A ladder of bounds on the lowest ¹Σ⁺, ³Σ⁺ and ³Π levels of He₂H³⁺ (line, R = 0.8 bohr)

Two electrons move in the continuum around fixed nuclei: He(1), He(2) and H lie on a line in that order, with spacing R, where R = 0.8. In atomic units Ĥ = h₁ + h₂ + 1/r₁₂, with h = −∇²/2 − 2/r_He(1) − 2/r_He(2) − 1/r_H. Energies omit the nuclear repulsion, 2/0.8 + 4/0.8 + 2/1.6 = 8.75. The point group is C∞v, of whose rotations about the z axis only multiples of 45° are used to sort the states. In each of the sectors ¹Σ⁺ (totally symmetric), ³Σ⁺ and ³Π (transforming like x), the levels are E₀ ≤ E₁ ≤ …, with each multiplet counted once. Enclose E₀.

Bounds are rounded outwards (lower ones and ρ down, upper ones up). Percentage gaps come from the printed numbers.

The simplest bound unites the centres. With the hydrogen-like g_A = −∇²/2 − 5/r_A, h = (2/5)g_He(1) + (2/5)g_He(2) + (1/5)g_H, so dropping the repulsion and filling each g's shells gives at least −25 for singlets (1s²) and −15.625 for triplets (1s 2s). The states of h below −0.61 are counted by the eigenvalues above 1 of its Birman–Schwinger kernel. Expanding that in 1950 Sturmians, with a bound on the rest, shows that eigenvalue number 31 is at most 0.949, so there are only 30: 10×σ + 6×π + 3×δ + φ. Gaussian orbitals |i⟩ approximate those, and 3×σ + 2×π more allow for correlation. Bounds on their residuals prove h ≥ Σ eᵢ|i⟩⟨i| − 0.61(1 − P), where P projects on all 37. These are the main ones used below, with their radius about the centre of charge, their mean inverse distance from each kind of centre (which shows where they sit) and their e:

orbital | √⟨r²⟩ | ⟨1/r_He(1)⟩ | ⟨1/r_He(2)⟩ | ⟨1/r_H⟩ | e
1σ | 0.704 | 1.71 | 2.11 | 1.01 | −5.794
2σ | 1.07 | 1.55 | 1.30 | 1.22 | −3.621
1π | 1.41 | 0.84 | 0.91 | 0.71 | −2.451
3σ | 1.80 | 0.71 | 0.96 | 0.79 | −2.182
4σ | 2.0 | 0.75 | 0.65 | 0.75 | −1.628
5σ | 2.6 | 0.57 | 0.53 | 0.51 | −1.436
2π | 2.2 | 0.56 | 0.56 | 0.57 | −1.412
3π | 3.1 | 0.43 | 0.46 | 0.39 | −1.187
4π | 3.7 | 0.33 | 0.32 | 0.33 | −0.799

¹Σ⁺ has 13·14/2 (σ⊗σ) + 8·9/2 (π⊗π) + 3·4/2 (δ⊗δ) + 1·2/2 (φ⊗φ) = 134 configurations. ³Σ⁺ has 13·12/2 (σ⊗σ) + 8·7/2 (π⊗π) + 3·2/2 (δ⊗δ) = 109 configurations. ³Π has 13·8 (σ⊗π) + 8·3 (π⊗δ) + 3·1 (δ⊗φ) = 131 configurations. Without repulsion a configuration has its bare energy, the sum of its e. A state with an electron outside P is only known to lie above −5.794 − 0.61 = −6.404, a ceiling on every bound from these orbitals. Bazley's projection restores part of the repulsion: by Cauchy–Schwarz, 1/r₁₂ is at least the operator that is (Q r₁₂ Q)⁻¹ on a set Q of configurations and 0 elsewhere, so that replacement lowers every level.

Alone in Q, a configuration is lifted by 1/⟨r₁₂⟩, which is less than its true ⟨1/r₁₂⟩, while the others stay at their bare energies. The lowest few are:

sector | configuration | bare | ⟨r₁₂⟩ | bare + 1/⟨r₁₂⟩ | ⟨1/r₁₂⟩
¹Σ⁺ | (1σ)² | −5.794 − 5.794 = −11.588 | 0.8955 | −10.47 | 1.47
¹Σ⁺ | 1σ 2σ | −5.794 − 3.621 = −9.415 | 0.9758 | −8.39 | 1.39
¹Σ⁺ | 1σ 3σ | −5.794 − 2.182 = −7.976 | 1.766 | −7.41 | 0.836
¹Σ⁺ | 1σ 4σ | −5.794 − 1.628 = −7.422 | 1.975 | −6.92 | 0.671
³Σ⁺ | 1σ 2σ | −5.794 − 3.621 = −9.415 | 1.355 | −8.68 | 0.857
³Σ⁺ | 1σ 3σ | −5.794 − 2.182 = −7.976 | 1.820 | −7.43 | 0.645
³Σ⁺ | 1σ 4σ | −5.794 − 1.628 = −7.422 | 1.992 | −6.92 | 0.605
³Σ⁺ | 1σ 5σ | −5.794 − 1.436 = −7.230 | 2.491 | −6.83 | 0.483
³Π | 1σ 1π | −5.794 − 2.451 = −8.245 | 1.532 | −7.59 | 0.767
³Π | 1σ 2π | −5.794 − 1.412 = −7.206 | 2.189 | −6.75 | 0.540
³Π | 1σ 3π | −5.794 − 1.187 = −6.981 | 3.019 | −6.65 | 0.414
³Π | 1σ 4π | −5.794 − 0.799 = −6.593 | 3.572 | −6.31 | 0.322

With Q made of all configurations of the lowest orbitals (120 s in all), each sector's first two levels are bounded as follows:

orbitals | size of Q in ¹Σ⁺ | E₀ ≥ | E₁ ≥ | size of Q in ³Σ⁺ | E₀ ≥ | E₁ ≥ | size of Q in ³Π | E₀ ≥ | E₁ ≥
1 | 1 | −10.472 | −9.415 | 0 | −9.415 | −7.976 | 0 | −8.245 | −7.206
2 | 3 | −10.444 | −8.390 | 1 | −8.677 | −7.976 | 0 | −8.245 | −7.206
4 | 4 | −10.435 | −8.390 | 1 | −8.677 | −7.976 | 2 | −7.593 | −7.206
5 | 7 | −10.400 | −8.388 | 3 | −8.656 | −7.425 | 3 | −7.584 | −7.206
7 | 16 | −10.395 | −8.349 | 10 | −8.643 | −7.420 | 5 | −7.584 | −7.206
13 | 22 | −10.391 | −8.345 | 13 | −8.642 | −7.418 | 18 | −7.563 | −6.746
18 | 47 | −10.382 | −8.339 | 34 | −8.638 | −7.405 | 36 | −7.562 | −6.744
30 | 83 | −10.376 | −8.332 | 63 | −8.634 | −7.401 | 81 | −7.556 | −6.735
33 | 101 | −10.370 | −8.300 | 79 | −8.628 | −7.399 | 101 | −7.553 | −6.724
37 | 134 | −10.294 | −8.244 | 109 | −8.600 | −7.375 | 131 | −7.531 | −6.723

For a normalized ψ of K symmetrized correlated Gaussians, λ = ⟨Ĥ⟩ is an upper bound and r = (Ĥ − λ)ψ is the residual. If λ < ρ ≤ E₁, then (Ĥ − E₀)(Ĥ − ρ) ≥ 0, which gives Temple's E₀ ≥ λ − ‖r‖²/(ρ − λ). Even with half its kinetic energy, h is certified to stay above −8.2. So with T the electrons' kinetic energy and any s > 0, Ĥ + c ≥ (T + s)/2 for c = 16.4 + s/2. Dividing the product by Ĥ + c discounts the residual's short wavelengths, and gives the weighted bound E₀ ≥ λ − μ(ρ + c)/(ρ − λ) for a certified μ ≥ 2⟨r|(T + s)⁻¹|r⟩. Both norms are rounded up far enough to cover the rounding of λ.

¹Σ⁺ has ρ = −8.244, s = 5 and c = 18.9:

K | λ | ‖r‖² | μ | Temple's bound | weighted bound | seconds
4 | −10.096 | 12.6 | 0.232 | −16.90 | −11.431 | 0.07
8 | −10.177 | 8.09 | 0.0777 | −14.37 | −10.606 | 0.1
16 | −10.206 | 4.25 | 0.0199 | −12.38 | −10.315 | 0.3
32 | −10.2134 | 2.61 | 0.00375 | −11.54 | −10.2337 | 0.7
64 | −10.21481 | 0.834 | 0.000476 | −10.638 | −10.21739 | 2.3
128 | −10.214989 | 0.374 | 3.53×10⁻⁵ | −10.405 | −10.215180 | 6.9
256 | −10.2150010 | 0.136 | 3.69×10⁻⁶ | −10.2841 | −10.2150210 | 33

In the last row ρ − λ = 1.9710010, so the weighted bound subtracts 3.69×10⁻⁶·10.656/1.9710010 ≤ 0.0000200.

³Σ⁺ has ρ = −7.375, s = 5 and c = 18.9:

K | λ | ‖r‖² | μ | Temple's bound | weighted bound | seconds
4 | −8.383 | 12.1 | 0.320 | −20.4 | −12.042 | 0.4
8 | −8.521 | 8.38 | 0.120 | −15.84 | −9.728 | 0.6
16 | −8.569 | 4.62 | 0.0296 | −12.44 | −8.855 | 1.0
32 | −8.5814 | 2.52 | 0.00581 | −10.68 | −8.6370 | 1.6
64 | −8.58374 | 0.964 | 0.000764 | −9.382 | −8.59103 | 3.2
128 | −8.584014 | 0.454 | 6.45×10⁻⁵ | −8.960 | −8.584629 | 9.3
256 | −8.5840349 | 0.180 | 7.15×10⁻⁶ | −8.733 | −8.5841031 | 28

In the last row ρ − λ = 1.2090349, so the weighted bound subtracts 7.15×10⁻⁶·11.525/1.2090349 ≤ 0.0000682.

³Π has ρ = −6.723, s = 5 and c = 18.9 (its Gaussians also reach ³Φ, which Bazley's bound puts above −6.404):

K | λ | ‖r‖² | μ | Temple's bound | weighted bound | seconds
4 | −7.417 | 7.21 | 0.169 | −17.9 | −10.383 | 0.1
8 | −7.487 | 4.63 | 0.0455 | −13.55 | −8.213 | 0.2
16 | −7.508 | 2.55 | 0.0118 | −10.76 | −7.692 | 0.7
32 | −7.5131 | 1.44 | 0.00218 | −9.34 | −7.5467 | 1.6
64 | −7.51404 | 0.682 | 0.000385 | −8.377 | −7.51997 | 4.9
128 | −7.51418 | 0.231 | 6.79×10⁻⁵ | −7.807 | −7.51523 | 14
256 | −7.514206 | 0.149 | 1.70×10⁻⁵ | −7.703 | −7.514468 | 50

In the last row ρ − λ = 0.791206, so the weighted bound subtracts 1.70×10⁻⁵·12.177/0.791206 ≤ 0.000262.

Here are the lower bounds together. In brackets is each one's gap to the best upper bound, relative to the ionization energy (the ion's ground energy, from a separate trial function, less this level's upper bound: −5.792 + 10.215 = 4.423 for ¹Σ⁺, −5.792 + 8.584 = 2.792 for ³Σ⁺, −5.792 + 7.514 = 1.722 for ³Π).

method | ¹Σ⁺ | ³Σ⁺ | ³Π
united centres | −25 (334%) | −15.625 (252%) | −15.625 (471%)
bare | −11.588 (31%) | −9.415 (30%) | −8.245 (42%)
Bazley, one configuration | −10.472 (5.8%) | −8.677 (3.3%) | −7.593 (4.6%)
Bazley, 37 orbitals | −10.294 (1.8%) | −8.600 (0.57%) | −7.531 (0.98%)
Temple | −10.2841 (1.6%) | −8.733 (5.3%) | −7.703 (11%)
weighted | −10.2150210 (0.00045%) | −8.5841031 (0.0024%) | −7.514468 (0.015%)
E₀ ∈ | [−10.2150210, −10.2150010] | [−8.5841031, −8.5840349] | [−7.514468, −7.514206]

³Σ⁺ − ¹Σ⁺ is in [1.6308979, 1.6309861], and the first row whose bound on ³Σ⁺ proves that order is "bare". ³Π − ¹Σ⁺ is in [2.7005330, 2.7008150], and the first row whose bound on ³Π proves that order is "bare". Adding 8.75 for the centres puts ¹Σ⁺ above −1.466, at least 2.534 above separated ground-state He⁺ + He⁺ + H⁺ (−2 − 2 = −4). Adding 8.75 for the centres puts ³Σ⁺ above 0.165, at least 4.165 above separated ground-state He⁺ + He⁺ + H⁺. The lowest triplet is ³Σ⁺, as the same methods give ³Π ≥ −7.514468, ³Δ ≥ −6.646 and at least −6.404 in every other sector. The last trial functions have these means, which are not bounds (Σ runs over the electrons, and equivalent centres are averaged):

state | kinetic energy | r₁₂ | 1/r₁₂ | Σ1/r_He(1) | Σ1/r_He(2) | Σ1/r_H
¹Σ⁺ | 5.037 | 1.01 | 1.271 | 3.310 | 3.942 | 2.020
³Σ⁺ | 5.651 | 1.44 | 0.800 | 3.150 | 3.253 | 2.229
³Π | 4.140 | 1.71 | 0.688 | 2.452 | 2.886 | 1.667